Entropy of a five-state model with exclusions on the square lattice

Each site of the infinite square lattice is in one of the states a, b, c, d, e. Nearest neighbours must form one of the pairs aa, ab, ac, ad, bb, ce, ee, in either order. All allowed configurations have weight 1. Bound κ = lim Z^(1/N), where Z sums these weights on a rectangle of N sites with free boundaries. The entropy per site is ln κ.

Bounds are rounded outwards (lower ones down, upper ones up), and the gaps between them come from the printed numbers.

Let λₙ and μₙ be the growth factors of Z per row on an open strip and on a cylinder, with rows of n sites. Building Z column by column instead uses a matrix S that is symmetric, because the weights are mirror symmetric. Rayleigh's principle for S, with half of a strip as trial vector, gives κ^(n−m) ≥ λₙ/λₘ for odd m < n, and tr Sⁿ gives κⁿ ≤ μₙ for even n (Calkin–Wilf).

Each growth factor is the top eigenvalue of a transfer matrix T. Rows equivalent under spatial symmetry form one class, as do those joined by a slash, which continue alike. Entry (i, j) sums the weights of all rows of class j that can follow one of class i. Rows that are forbidden, or that nothing can follow, are left out.

Strip of 1, on a, b, c, d, e: T = [1 1 1 1 0; 1 1 0 0 0; 1 0 0 0 1; 1 0 0 0 0; 0 0 1 0 1] maps (59, 38, 31, 23, 20) to (151, 97, 79, 59, 51), so 79/31 ≤ λ₁ ≤ 59/23. Numerically, λ₁ ≈ 2.5563.
Strip of 2, on aa, ab, ac, ad, bb, ce, ee: T = [1 2 2 2 1 0 0; 1 2 1 1 1 0 0; 1 1 1 1 0 1 0; 1 1 1 1 0 0 0; 1 2 0 0 1 0 0; 0 0 1 0 0 1 1; 0 0 0 0 0 2 1] maps (230, 183, 130, 124, 136, 33, 15) to (1240, 986, 700, 667, 732, 178, 81), so 667/124 ≤ λ₂ ≤ 81/15. Numerically, λ₂ ≈ 5.3865. Closing it changes nothing, so μ₂ = λ₂.
Cylinder of 3, on aaa, aab, aac/aad, abb, bbb, cee, eee: T = [1 3 6 3 1 0 0; 1 3 4 3 1 0 0; 1 2 4 1 0 0 0; 1 3 2 3 1 0 0; 1 3 0 3 1 0 0; 0 0 0 0 0 2 1; 0 0 0 0 0 3 1] has the characteristic factor x³ − 12x² + 16x + 32, so μ₃ ≈ 10.103.
Cylinder of 4, on aaaa, aaab, aaac, aaad, aabb, abab, abac, abad, abbb, acac, acad, acec, adad, bbbb, cece, ceee, eeee: T = [1 4 4 4 4 2 4 4 4 2 4 0 2 1 0 0 0; 1 4 3 3 4 2 3 3 4 1 2 0 1 1 0 0 0; 1 3 3 3 2 1 2 2 1 1 2 1 1 0 0 0 0; 1 3 3 3 2 1 2 2 1 1 2 0 1 0 0 0 0; 1 4 2 2 4 2 2 2 4 0 0 0 0 1 0 0 0; 1 4 2 2 4 2 2 2 4 1 2 0 1 1 0 0 0; 1 3 2 2 2 1 2 2 1 1 2 1 1 0 0 0 0; 1 3 2 2 2 1 2 2 1 1 2 0 1 0 0 0 0; 1 4 1 1 4 2 1 1 4 0 0 0 0 1 0 0 0; 1 2 2 2 0 1 2 2 0 1 2 2 1 0 1 0 0; 1 2 2 2 0 1 2 2 0 1 2 1 1 0 0 0 0; 0 0 1 0 0 0 1 0 0 1 1 2 0 0 1 1 0; 1 2 2 2 0 1 2 2 0 1 2 0 1 0 0 0 0; 1 4 0 0 4 2 0 0 4 0 0 0 0 1 0 0 0; 0 0 0 0 0 0 0 0 0 1 0 2 0 0 1 2 1; 0 0 0 0 0 0 0 0 0 0 0 1 0 0 1 3 1; 0 0 0 0 0 0 0 0 0 0 0 0 0 0 2 4 1], so μ₄ ≈ 23.359.

Each eigenvalue lies between a Rayleigh quotient and the largest ratio (Tv)ᵢ/vᵢ of a positive vector (Collatz–Wielandt), and what follows uses those enclosures unrounded, or the exact values. The table takes the best m, and gives the least gap so far in ln κ over the entropy, Δ ≈ 0.782 per site. The time at n = 5 includes finding μ₅.
n | m | κ ≥ | κ ≤ | gap/Δ | time
2 | 1 | 2.1071 | 2.3209 | 12% | <0.01 s
3 | 1 | 2.1440 | – | 10% | <0.01 s
4 | 3 | 2.1844 | 2.1985 | 0.82% | 0.01 s
5 | 3 | 2.1850 | – | 0.79% | 0.04 s
6 | 5 | 2.1857 | 2.1881 | 0.14% | 0.4 s
7 | 5 | 2.1858 | – | 0.13% | 0.5 s
8 | 7 | 2.18590 | 2.18638 | 0.028% | 14 s

Parity matters here: μ₃^(1/3) = 2.162 is below κ. The trial vector may also weight the states a, b, c, d, e along each side of the strip: (5, 4, 3, 3, 1) lifts √(λ₃/λ₁) from 2.1440 to 2.1845, and (7, 6, 4, 5, 4) lifts √(λ₅/λ₃) from 2.18502 to 2.18589.

Altogether 0.78202 ≤ ln κ ≤ 0.78225. With activities exp(∓0.05) for state a, μ₈ gives κ ≤ 2.12238 and κ ≤ 2.25342. By convexity, with κ ≥ 2.18590, its share ρ of the sites obeys 0.589 ≤ ρ ≤ 0.609.